# Bounds from the two-particle reduced Hamiltonian: 5 electrons in 4 orbitals of the vinoxy radical with its C1–H5 bond stretched to 1.40 Å

The vinoxy radical (C₂H₃O, SMILES [CH2]C=O, with its heavy atoms numbered from the left), with its C1–H5 bond stretched from 1.07 to 1.40 Å. It lies in the xy plane. We keep 5 electrons in 4 localized ROHF/cc-pVDZ orbitals of the doublet, and freeze the other 18. Filled in the mean field: 1 = p(O), 2 = σ(C1–H5). Half filled: 3 = pz(C1) − pz(O). Empty: 4 = σ*(C1–H5).

H = Σ h_pq E_pq + ½ Σ (pq|rs) (E_pq E_rs − δ_qr E_ps), where E_pq = a†_p↑ a_q↑ + a†_p↓ a_q↓. It is defined by these rounded integrals, in units of 10 millihartree, with h_pq = h_qp and (pq|rs) = (qp|rs) = (rs|pq). Any others are zero.
h11 = −188, h22 = −194, h33 = −174, h44 = −141, h12 = 2, h14 = −1, h24 = −17
(11|11) = 75, (11|22) = 18, (11|33) = 28, (11|44) = 18, (22|22) = 60, (22|33) = 40, (22|44) = 57, (33|33) = 48, (33|44) = 40, (44|44) = 59
(13|13) = 1, (23|23) = 3, (24|24) = 16, (34|34) = 2
(11|12) = −1, (11|14) = 3, (11|24) = 3, (22|14) = −2, (22|24) = 1, (33|24) = 11, (44|14) = −2
(12|24) = −1, (23|34) = 2

Proved bounds are rounded outwards, and the gaps between them come from the printed numbers. Means, estimates and other approximate numbers below are rounded one at a time, so a list of them can miss its exact total in the last digit, and one that shows as zero may just be small. The bounds and gains that are used to compare choices come from unrounded coefficients, so a proof with rounded ones can differ from them. Choices that are combined are tuned again together, so their gains do not simply add.

The aim is to bound the lowest energy E of 5 electrons from below, with a proof that diagonalizes only a two-particle matrix.

## A trial state

H is small enough to diagonalize numerically, so we use the ground state and its energy to choose a short trial state, allowing up to nine configurations and 36 determinants in all. For an upper bound, mix these configurations, where |22↑0⟩ means a†_1↑ a†_1↓ a†_2↑ a†_2↓ a†_3↑ acting on the vacuum, and so on:
φ1 = |22↑0⟩
φ2 = |20↑2⟩
φ3 = |2↑↑↓⟩ − 2|2↑↓↑⟩ + |2↓↑↑⟩
The determinant |22↑0⟩ has the energy −2·188 − 2·194 − 174 + 75 + 60 + 4·18 + 2·28 + 2·40 − 1 − 3 = −599. By the Slater–Condon rules, the lower triangle of ⟨φi|H + 599|φj⟩ is
φ1: 0
φ2: 16, 106
φ3: −6, 6, 237
Take ψ = 50 φ1 − 7 φ2 + φ3. Then ⟨ψ|H + 599|ψ⟩ = −6453 and ⟨ψ|ψ⟩ = 2555, so E ≤ −599 − 6453/2555 ≤ −601.52.

## Putting every pair in the lowest pair state

Each of N particles belongs to N − 1 pairs, so H is the sum over all pairs of M/(N − 1), where M = h(1) + h(2) + (N − 1) v(1, 2) is Coleman's reduced Hamiltonian for two particles, and v is the repulsion. If M's lowest eigenvalue is m, then M − m is a sum of projectors on pair states, each of which contributes the square of an operator that removes a pair. There are N(N − 1)/2 pairs, so E ≥ N m/2.

Write s12 for the singlet pair state of orbitals 1 and 2, t12 for their triplets, and so on. The diagonal of M is 2 h_pp + (N − 1)(pp|pp) for s_pp, and h_pp + h_qq + (N − 1)((pp|qq) ± (pq|pq)) for s_pq and t_pq. All eigenvalues below include the off-diagonal elements too, and were bounded in exact arithmetic.

With N = 5 electrons, the diagonal is
s11 −76, s12 −310, s13 −246, s14 −257, s22 −148, s23 −196, s24 −43, s33 −156, s34 −147, s44 −46
t12 −310, t13 −254, t14 −257, t23 −220, t24 −171, t34 −163
Its lowest singlet and triplet eigenvalues are at least −311.14 and −310.66, so E ≥ −2.5·311.14 = −777.85.

The same can be done with the 3 holes. The completely filled state has the energy −392. Holes repel each other as electrons do, and their one-particle matrix is minus the Fock matrix of that state, h′_pq = −h_pq − Σ_r (2 (pq|rr) − (pr|rq)):
h′11 = −14, h′22 = −77, h′33 = −84, h′44 = −130, h′12 = −1, h′14 = 3, h′24 = −10

With N = 3 holes, the diagonal is
s11 122, s12 −55, s13 −40, s14 −108, s22 −34, s23 −75, s24 −61, s33 −72, s34 −130, s44 −142
t12 −55, t13 −44, t14 −108, t23 −87, t24 −125, t34 −138
Its lowest singlet and triplet eigenvalues are at least −152.17 and −139.33, so E ≥ −392 − 1.5·152.17 = −620.255.

Holes do better, so go on with holes. The bound is still about 18.7 below the upper bound.

## Limits on how the pairs can be distributed

From now on let s12 and t12 also stand for the mean numbers of hole pairs in those states, and n1 for the mean number of holes in orbital 1. Counting pairs gives 2 n1 = 2 s11 + Σ_q (s1q + t1q), over q ≠ 1. The bound lets all 3 pairs sit in one state, which fermions can't do. None of these quantities can be negative:
- 1.5 − Σ s, summed over all singlet states, which is half the excess of the total spin squared over its least value.
- 1 − n_p + s_pp, 2 − n_p − n_q + 2 s_pq and 6 − 3 n_p − 3 n_q + 2 t_pq, from squaring the operators that add a pair of holes (the D condition).
- n_p − 2 s_pp, n_p + s_pq − t_pq and 3 n_p − 3 s_pq − t_pq, from squaring the operators that flip a spin in p, or move a particle from p to q without or with a spin matrix (the G condition).
Subtracting any positive multiples of them from H only lowers it, and changes only the diagonal of M and a constant. Subtracting x s_pq or x t_pq lowers that element by 2x, and subtracting x n_p lowers each element by x for each of its particles in p.

Optimizing all 45 quantities together shows that they could raise the bound to about −606.20 (computed, not proved), and we look for a short proof that comes close to that. We add a few quantities at a time, and stop when the rest would close little of the gap to the upper bound.

## Round 1

The bound so far would be reached by about these numbers of pairs, after sharing out any under 0.1 among the rest:
s22 = 0.18, s44 = 2.82
They imply n ≈ (0.00, 0.18, 0.00, 2.82), against (0.00, 0.04, 1.00, 1.96) in ψ. That puts more than two holes in orbital 4. By itself a quantity can help only if it is negative for these numbers, and it can be used most heavily if it is nearly zero in ψ. Each table has a selection of the quantities not yet subtracted. Of those that are clearly negative, it has up to seven that are most negative compared with their effect on M, and any with Σ s. Of those that are clearly positive, it has the one that is smallest in ψ. The last column is what each quantity would add alone, with the best multiples (computed, not proved).

| quantity | for these numbers | in ψ | gain |
| --- | --- | --- | --- |
| 1.5 − Σ s | −1.50 | 0.00 | 9.6 |
| 1 − n3 + s33 | 1.00 | 0.00 | 0.0 |
| n4 − 2 s44 | −2.82 | 0.00 | 12.5 |
| 2 − n1 − n4 + 2 s14 | −0.82 | 0.04 | 7.9 |
| 6 − 3 n1 − 3 n4 + 2 t14 | −2.46 | 0.12 | 11.1 |
| 2 − n2 − n4 + 2 s24 | −1.00 | 0.00 | 11.4 |
| 6 − 3 n2 − 3 n4 + 2 t24 | −3.00 | 0.00 | 12.8 |
| 2 − n3 − n4 + 2 s34 | −0.82 | 0.02 | 3.8 |

Optimizing these together, and leaving out those that add little, leads us to subtract
4.4(6 − 3 n2 − 3 n4 + 2 t24) + 1.3(2 − n3 − n4 + 2 s34)

This leaves the constant 29 to pay, and the diagonal of M becomes
s11 122, s12 −41.8, s13 −38.7, s14 −93.5, s22 −7.6, s23 −60.5, s24 −33.3, s33 −69.4, s34 −119.4, s44 −113
t12 −41.8, t13 −42.7, t14 −93.5, t23 −72.5, t24 −114.9, t34 −122.2
Its lowest singlet and triplet eigenvalues are at least −123.59 and −123.58, so E ≥ −392 − 1.5·123.59 − 29 = −606.385.

## Where the slack is

As we saw, all the quantities together give about −606.20. They only change the diagonal of M. The full D, Q and G conditions, whose squares also mix different orbitals, would give about −601.70 with the same limit on the spin (both computed, not proved).

The lower bound is at most 4.87 below the upper bound. Evaluating each nonnegative part in ψ shows where that slack lies.

| part | slack |
| --- | --- |
| 4.4(6 − 3 n2 − 3 n4 + 2 t24) | 0.02 |
| 1.3(2 − n3 − n4 + 2 s34) | 0.03 |
| the pairs above the lowest eigenvalue of M | 4.81 |
| rounding of the total and of the rows above | 0.01 |

## Result

So, rounding outwards, −606.39 ≤ E ≤ −601.52 is proved for this Hamiltonian. The window is 4.87 wide (about 49 millihartree). Diagonalizing in floating point gives E ≈ −601.59, which isn't part of the proof.

# The same method for 7 electrons in 5 orbitals of the radical CCC[O]

The radical C₃H₇O (SMILES CCC[O], with its heavy atoms numbered from the left). Its heavy atoms lie in the xy plane. Bond lengths in Å: C3–H10 1.12. We keep 7 electrons in 5 localized ROHF/6-31G orbitals of the doublet, and freeze the other 26. Filled in the mean field: 1 = sp(O), 2 = σ(C3–H10), 3 = p(O). Half filled: 4 = pz(O). Empty: 5 = σ*(C3–H10).

H = Σ h_pq E_pq + ½ Σ (pq|rs) (E_pq E_rs − δ_qr E_ps), where E_pq = a†_p↑ a_q↑ + a†_p↓ a_q↓. It is defined by these rounded integrals, in units of 10 millihartree, with h_pq = h_qp and (pq|rs) = (qp|rs) = (rs|pq). Any others are zero.
h11 = −435, h22 = −282, h33 = −392, h44 = −386, h55 = −195, h13 = −1, h14 = 2, h15 = −2, h23 = −6, h24 = 29, h25 = −19, h34 = 1, h35 = 11, h45 = −17
(11|11) = 88, (11|22) = 28, (11|33) = 73, (11|44) = 72, (11|55) = 28, (22|22) = 66, (22|33) = 31, (22|44) = 32, (22|55) = 62, (33|33) = 77, (33|44) = 68, (33|55) = 31, (44|44) = 75, (44|55) = 32, (55|55) = 62
(13|13) = 12, (14|14) = 12, (24|24) = 3, (25|25) = 15, (34|34) = 4, (35|35) = 1, (45|45) = 2
(11|12) = 1, (11|15) = 1, (11|24) = −8, (11|25) = 3, (11|35) = −4, (11|45) = 6, (22|12) = −1, (22|13) = 1, (22|14) = −1, (22|15) = −1, (22|24) = 6, (22|25) = 1, (22|35) = 2, (22|45) = −3, (33|15) = 1, (33|23) = 1, (33|24) = −7, (33|25) = 4, (33|35) = −4, (33|45) = 5, (44|15) = 1, (44|23) = 1, (44|24) = −8, (44|25) = 3, (44|35) = −3, (44|45) = 6, (55|12) = −1, (55|14) = −1, (55|15) = −1, (55|24) = 5, (55|34) = −1, (55|35) = 2, (55|45) = −3
(12|14) = −2, (13|15) = −1, (14|15) = 2, (23|25) = 1, (23|34) = −1, (24|25) = −2, (24|35) = 1, (24|45) = −2, (25|45) = 3, (35|45) = −1

The aim is to bound the lowest energy E of 7 electrons from below, with a proof that diagonalizes only a two-particle matrix.

## A trial state

H is small enough to diagonalize numerically, so we use the ground state and its energy to choose a short trial state, allowing up to nine configurations and 36 determinants in all. For an upper bound, mix these configurations, where |222↑0⟩ means a†_1↑ a†_1↓ a†_2↑ a†_2↓ a†_3↑ a†_3↓ a†_4↑ acting on the vacuum, and so on:
φ1 = |222↑0⟩
φ2 = |202↑2⟩
φ3 = |22↑20⟩
φ4 = |20↑22⟩
φ5 = |2↑2↑↓⟩ − 2|2↑2↓↑⟩ + |2↓2↑↑⟩
φ6 = |2↑202⟩
The determinant |222↑0⟩ has the energy −2·435 − 2·282 − 2·392 − 386 + 88 + 66 + 77 + 4·28 + 4·73 + 2·72 + 4·31 + 2·32 + 2·68 − 2·12 − 12 − 3 − 4 = −1544. By the Slater–Condon rules, the lower triangle of ⟨φi|H + 1544|φj⟩ is
φ1: 0
φ2: 15, 169
φ3: −1, 0, 1
φ4: 0, 0, 15, 172
φ5: 6, −6, 0, 3, 435
φ6: −3, 9, 0, 0, −9, 174
Take ψ = 50 φ1 − 4 φ2 + 28 φ3 − 2 φ4 − φ5 + φ6. Then ⟨ψ|H + 1544|ψ⟩ = −6685 and ⟨ψ|ψ⟩ = 3311, so E ≤ −1544 − 6685/3311 ≤ −1546.01.

## Putting every pair in the lowest pair state

All eigenvalues below include the off-diagonal elements too, and were bounded in exact arithmetic.

With N = 7 electrons, the diagonal is
s11 −342, s12 −549, s13 −317, s14 −317, s15 −462, s22 −168, s23 −488, s24 −458, s25 −15, s33 −322, s34 −346, s35 −395, s44 −322, s45 −377, s55 −18
t12 −549, t13 −461, t14 −461, t15 −462, t23 −488, t24 −494, t25 −195, t34 −394, t35 −407, t45 −401
Its lowest singlet and triplet eigenvalues are at least −554.58 and −550.99, so E ≥ −3.5·554.58 = −1941.03.

The same can be done with the 3 holes. The completely filled state has the energy −1282. Holes repel each other as electrons do, and their one-particle matrix is minus the Fock matrix of that state, h′_pq = −h_pq − Σ_r (2 (pq|rr) − (pr|rq)):
h′11 = −31, h′22 = −72, h′33 = −74, h′44 = −76, h′55 = −155, h′12 = 2, h′13 = −1, h′14 = 2, h′23 = 3, h′24 = −7, h′25 = −4, h′35 = 1, h′45 = −2

With N = 3 holes, the diagonal is
s11 114, s12 −47, s13 65, s14 61, s15 −130, s22 −12, s23 −84, s24 −78, s25 −73, s33 6, s34 −6, s35 −165, s44 −2, s45 −163, s55 −186
t12 −47, t13 17, t14 13, t15 −130, t23 −84, t24 −90, t25 −133, t34 −22, t35 −169, t45 −171
Its lowest singlet and triplet eigenvalues are at least −196.36 and −171.96, so E ≥ −1282 − 1.5·196.36 = −1576.54.

Holes do better, so go on with holes. The bound is still about 30.5 below the upper bound.

## Limits on how the pairs can be distributed

From now on let s12 and t12 also stand for the mean numbers of hole pairs in those states, and n1 for the mean number of holes in orbital 1. Counting pairs gives 2 n1 = 2 s11 + Σ_q (s1q + t1q), over q ≠ 1. None of these quantities can be negative:
- 1.5 − Σ s, summed over all singlet states, which is half the excess of the total spin squared over its least value.
- 1 − n_p + s_pp, 2 − n_p − n_q + 2 s_pq and 6 − 3 n_p − 3 n_q + 2 t_pq, from squaring the operators that add a pair of holes (the D condition).
- n_p − 2 s_pp, n_p + s_pq − t_pq and 3 n_p − 3 s_pq − t_pq, from squaring the operators that flip a spin in p, or move a particle from p to q without or with a spin matrix (the G condition).
Subtracting x s_pq or x t_pq lowers that element by 2x, and subtracting x n_p lowers each element by x for each of its particles in p.

Optimizing all 71 quantities together shows that they could raise the bound to about −1556.10 (computed, not proved), and we look for a short proof that comes close to that.

## Round 1

The bound so far would be reached by about these numbers of pairs, after sharing out any under 0.1 among the rest:
s45 = 0.26, s55 = 2.74
They imply n ≈ (0.00, 0.00, 0.00, 0.13, 2.87), against (0.00, 0.01, 0.24, 0.76, 1.99) in ψ. That puts more than two holes in orbital 5. The last column is what each quantity would add alone, with the best multiples (computed, not proved).

| quantity | for these numbers | in ψ | gain |
| --- | --- | --- | --- |
| 1.5 − Σ s | −1.50 | 0.00 | 18.3 |
| 1 − n5 + s55 | 0.87 | 0.01 | 0.0 |
| n5 − 2 s55 | −2.61 | 0.00 | 18.2 |
| 2 − n1 − n5 + 2 s15 | −0.87 | 0.01 | 9.3 |
| 6 − 3 n1 − 3 n5 + 2 t15 | −2.61 | 0.04 | 16.2 |
| 2 − n2 − n5 + 2 s25 | −0.87 | 0.00 | 15.7 |
| 6 − 3 n2 − 3 n5 + 2 t25 | −2.61 | 0.00 | 17.5 |
| 6 − 3 n4 − 3 n5 + 2 t45 | −3.00 | 0.02 | 16.4 |

Optimizing these together, and leaving out those that add little, leads us to subtract
4.1(1.5 − Σ s) + 6.9(n5 − 2 s55)

This leaves the constant 6.15 to pay, and the diagonal of M becomes
s11 122.2, s12 −38.8, s13 73.2, s14 69.2, s15 −128.7, s22 −3.8, s23 −75.8, s24 −69.8, s25 −71.7, s33 14.2, s34 2.2, s35 −163.7, s44 6.2, s45 −161.7, s55 −164
t12 −47, t13 17, t14 13, t15 −136.9, t23 −84, t24 −90, t25 −139.9, t34 −22, t35 −175.9, t45 −177.9
Its lowest singlet and triplet eigenvalues are at least −178.8 and −178.81, so E ≥ −1282 − 1.5·178.81 − 6.15 = −1556.365.

## Where the slack is

As we saw, all the quantities together give about −1556.10. They only change the diagonal of M. The full D, Q and G conditions, whose squares also mix different orbitals, would give about −1546.29 with the same limit on the spin (both computed, not proved).

The lower bound is at most 10.36 below the upper bound.

| part | slack |
| --- | --- |
| 4.1(1.5 − Σ s) | 0.00 |
| 6.9(n5 − 2 s55) | 0.01 |
| the pairs above the lowest eigenvalue of M | 10.33 |
| rounding of the total and of the rows above | 0.02 |

## Result

So, rounding outwards, −1556.37 ≤ E ≤ −1546.01 is proved for this Hamiltonian. The window is 10.36 wide (about 104 millihartree). Diagonalizing in floating point gives E ≈ −1546.22, which isn't part of the proof.

# The same method for 6 electrons in 5 orbitals of borinic acid

Borinic acid (BH₃O, SMILES BO). Bond lengths in Å: B–O 1.33. We keep 6 electrons in 5 localized RHF/def2-SVP orbitals, and freeze the other 10. Filled in the mean field: 1 = σ(B–O), 2 = sp(O), 3 = p(O). Empty: 4 = p(B), 5 = σ*(B–O).

H = Σ h_pq E_pq + ½ Σ (pq|rs) (E_pq E_rs − δ_qr E_ps), where E_pq = a†_p↑ a_q↑ + a†_p↓ a_q↓. It is defined by these rounded integrals, in units of 10 millihartree, with h_pq = h_qp and (pq|rs) = (qp|rs) = (rs|pq). Any others are zero.
h11 = −443, h22 = −398, h33 = −374, h44 = −213, h55 = −244, h12 = −21, h15 = 69, h25 = 1, h34 = 55
(11|11) = 89, (11|22) = 63, (11|33) = 67, (11|44) = 46, (11|55) = 65, (22|22) = 85, (22|33) = 65, (22|44) = 36, (22|55) = 49, (33|33) = 69, (33|44) = 40, (33|55) = 51, (44|44) = 47, (44|55) = 45, (55|55) = 55
(12|12) = 5, (13|13) = 8, (14|14) = 2, (15|15) = 14, (23|23) = 6, (24|24) = 1, (25|25) = 3, (34|34) = 7, (35|35) = 3, (45|45) = 4
(11|12) = −1, (11|15) = −15, (11|25) = −2, (11|34) = −9, (22|12) = 6, (22|15) = −15, (22|25) = 1, (22|34) = −14, (33|12) = 2, (33|15) = −14, (33|34) = −13, (44|12) = −1, (44|15) = 2, (44|25) = −2, (44|34) = 2, (55|12) = −1, (55|15) = −6, (55|25) = −2, (55|34) = −3
(12|15) = −2, (12|25) = −1, (12|34) = −1, (13|14) = −1, (13|23) = 3, (13|24) = −2, (13|35) = −2, (13|45) = 4, (14|23) = −1, (14|35) = 2, (14|45) = 1, (15|25) = −1, (15|34) = 8, (23|24) = −3, (23|35) = −1, (23|45) = 1, (24|45) = −1, (25|34) = −1, (35|45) = 1

The aim is to bound the lowest energy E of 6 electrons from below, with a proof that diagonalizes only a two-particle matrix.

## A trial state

H is small enough to diagonalize numerically, so we use the ground state and its energy to choose a short trial state, allowing up to nine configurations and 36 determinants in all. For an upper bound, mix these configurations, where |22↑↓0⟩ means a†_1↑ a†_1↓ a†_2↑ a†_2↓ a†_3↑ a†_4↓ acting on the vacuum, and so on:
φ1 = |22200⟩
φ2 = |↑2↑↓↓⟩ − 2|↑2↓↑↓⟩ + |↑2↓↓↑⟩ + |↓2↑↑↓⟩ − 2|↓2↑↓↑⟩ + |↓2↓↑↑⟩
φ3 = |02202⟩
φ4 = |22020⟩
φ5 = |22↑↓0⟩ − |22↓↑0⟩
φ6 = |2↑↑↓↓⟩ − |2↑↓↑↓⟩ − |2↓↑↓↑⟩ + |2↓↓↑↑⟩
φ7 = |22002⟩
φ8 = |↑202↓⟩ − |↓202↑⟩
The determinant |22200⟩ has the energy −2·443 − 2·398 − 2·374 + 89 + 85 + 69 + 4·63 + 4·67 + 4·65 − 2·5 − 2·8 − 2·6 = −1445. By the Slater–Condon rules, the lower triangle of ⟨φi|H + 1445|φj⟩ is
φ1: 0
φ2: 48, 2358
φ3: 14, 24, 258
φ4: 7, 24, 0, 122
φ5: 0, 90, 0, 30, 100
φ6: −4, 102, 0, −6, −4, 644
φ7: 3, −24, 8, 4, 2, −2, 168
φ8: 0, 114, 0, 56, 28, 2, −2, 562
Take ψ = 100 φ1 − 2 φ2 − 5 φ3 − 6 φ4 + 3 φ5 + φ6 − 2 φ7 + φ8. Then ⟨ψ|H + 1445|ψ⟩ = −22912 and ⟨ψ|ψ⟩ = 10137, so E ≤ −1445 − 22912/10137 ≤ −1447.26.

## Putting every pair in the lowest pair state

All eigenvalues below include the off-diagonal elements too, and were bounded in exact arithmetic.

With N = 6 electrons, the diagonal is
s11 −441, s12 −501, s13 −442, s14 −416, s15 −292, s22 −371, s23 −417, s24 −426, s25 −382, s33 −403, s34 −352, s35 −348, s44 −191, s45 −212, s55 −213
t12 −551, t13 −522, t14 −436, t15 −432, t23 −477, t24 −436, t25 −412, t34 −422, t35 −378, t45 −252
Its lowest singlet and triplet eigenvalues are at least −536.46 and −551.23, so E ≥ −3·551.23 = −1653.69.

The same can be done with the 4 holes. The completely filled state has the energy −997. Holes repel each other as electrons do, and their one-particle matrix is minus the Fock matrix of that state, h′_pq = −h_pq − Σ_r (2 (pq|rr) − (pr|rq)):
h′11 = −99, h′22 = −98, h′33 = −117, h′44 = −154, h′55 = −207, h′12 = 18, h′15 = 4, h′25 = 4, h′34 = 5

With N = 4 holes, the diagonal is
s11 69, s12 7, s13 9, s14 −109, s15 −69, s22 59, s23 −2, s24 −141, s25 −149, s33 −27, s34 −130, s35 −162, s44 −167, s45 −214, s55 −249
t12 −23, t13 −39, t14 −121, t15 −153, t23 −38, t24 −147, t25 −167, t34 −172, t35 −180, t45 −238
Its lowest singlet and triplet eigenvalues are at least −257.45 and −240.77, so E ≥ −997 − 2·257.45 = −1511.9.

Holes do better, so go on with holes. The bound is still about 64.6 below the upper bound.

## Limits on how the pairs can be distributed

From now on let s12 and t12 also stand for the mean numbers of hole pairs in those states, and n1 for the mean number of holes in orbital 1. Counting pairs gives 3 n1 = 2 s11 + Σ_q (s1q + t1q), over q ≠ 1. The bound lets all 6 pairs sit in one state, which fermions can't do. None of these quantities can be negative:
- 3 − Σ s, summed over all singlet states, which is half the excess of the total spin squared over its least value.
- 1 − n_p + s_pp, 2 − n_p − n_q + 2 s_pq and 6 − 3 n_p − 3 n_q + 2 t_pq, from squaring the operators that add a pair of holes (the D condition).
- n_p − 2 s_pp, n_p + s_pq − t_pq and 3 n_p − 3 s_pq − t_pq, from squaring the operators that flip a spin in p, or move a particle from p to q without or with a spin matrix (the G condition).
Subtracting x s_pq or x t_pq lowers that element by 3x, and subtracting x n_p lowers each element by x for each of its particles in p.

Optimizing all 71 quantities together shows that they could raise the bound to about −1461.77 (computed, not proved), and we look for a short proof that comes close to that.

## Round 1

The bound so far would be reached by about these numbers of pairs, after sharing out any under 0.1 among the rest:
s55 = 6
They imply n ≈ (0.00, 0.00, 0.00, 0.00, 4.00), against (0.01, 0.00, 0.02, 1.99, 1.99) in ψ. That puts more than two holes in orbital 5. The last column is what each quantity would add alone, with the best multiples (computed, not proved).

| quantity | for these numbers | in ψ | gain |
| --- | --- | --- | --- |
| 3 − Σ s | −3.00 | 0.00 | 16.7 |
| n5 − 2 s55 | −8.00 | 0.01 | 26.6 |
| 2 − n1 − n5 + 2 s15 | −2.00 | 0.01 | 33.3 |
| 6 − 3 n1 − 3 n5 + 2 t15 | −6.00 | 0.01 | 33.3 |
| 6 − 3 n2 − 3 n5 + 2 t25 | −6.00 | 0.03 | 32.8 |
| 6 − 3 n3 − 3 n4 + 2 t34 | 6.00 | 0.00 | 0.0 |
| 6 − 3 n3 − 3 n5 + 2 t35 | −6.00 | 0.02 | 32.7 |
| 6 − 3 n4 − 3 n5 + 2 t45 | −6.00 | 0.00 | 16.5 |

Optimizing these together, and leaving out those that add little, leads us to subtract
5.9(6 − 3 n1 − 3 n5 + 2 t15)

This leaves the constant 35.4 to pay, and the diagonal of M becomes
s11 104.4, s12 24.7, s13 26.7, s14 −91.3, s15 −33.6, s22 59, s23 −2, s24 −141, s25 −131.3, s33 −27, s34 −130, s35 −144.3, s44 −167, s45 −196.3, s55 −213.6
t12 −5.3, t13 −21.3, t14 −103.3, t15 −153, t23 −38, t24 −147, t25 −149.3, t34 −172, t35 −162.3, t45 −220.3
Its lowest singlet and triplet eigenvalues are at least −222.91 and −223.08, so E ≥ −997 − 2·223.08 − 35.4 = −1478.56.

## Round 2

The bound so far would be reached by about these numbers of pairs, after sharing out any under 0.1 among the rest:
t45 = 6
They imply n ≈ (0.00, 0.00, 0.00, 2.00, 2.00).

| quantity | for these numbers | in ψ | gain |
| --- | --- | --- | --- |
| 3 − Σ s | 3.00 | 0.00 | 0.0 |
| 1 − n4 + s44 | −1.00 | 0.00 | 10.2 |
| 1 − n5 + s55 | −1.00 | 0.00 | 9.7 |
| 2 − n4 − n5 + 2 s45 | −2.00 | 0.01 | 6.5 |
| n4 + s45 − t45 | −4.00 | 0.01 | 12.8 |
| n5 + s45 − t45 | −4.00 | 0.02 | 12.8 |

Optimizing these together with the ones subtracted earlier, and leaving out those that add little, leads us to subtract, in all,
4(1 − n4 + s44) + 11(6 − 3 n1 − 3 n5 + 2 t15) + 3.2(n4 + s45 − t45)

This leaves the constant 70 to pay, and the diagonal of M becomes
s11 135, s12 40, s13 42, s14 −75.2, s15 −3, s22 59, s23 −2, s24 −140.2, s25 −116, s33 −27, s34 −129.2, s35 −129, s44 −177.4, s45 −189.8, s55 −183
t12 10, t13 −6, t14 −87.2, t15 −153, t23 −38, t24 −146.2, t25 −134, t34 −171.2, t35 −147, t45 −194.6
Its lowest singlet and triplet eigenvalues are at least −197.63 and −197.66, so E ≥ −997 − 2·197.66 − 70 = −1462.32.

## Where the slack is

As we saw, all the quantities together give about −1461.77. They only change the diagonal of M. The full D, Q and G conditions, whose squares also mix different orbitals, would give about −1447.53 with the same limit on the spin (both computed, not proved).

The lower bound is at most 15.06 below the upper bound.

| part | slack |
| --- | --- |
| 4(1 − n4 + s44) | 0.01 |
| 11(6 − 3 n1 − 3 n5 + 2 t15) | 0.07 |
| 3.2(n4 + s45 − t45) | 0.04 |
| the pairs above the lowest eigenvalue of M | 14.94 |

## Result

So −1462.32 ≤ E ≤ −1447.26 is proved for this Hamiltonian. The window is 15.06 wide (about 151 millihartree). Diagonalizing in floating point gives E ≈ −1447.47, which isn't part of the proof.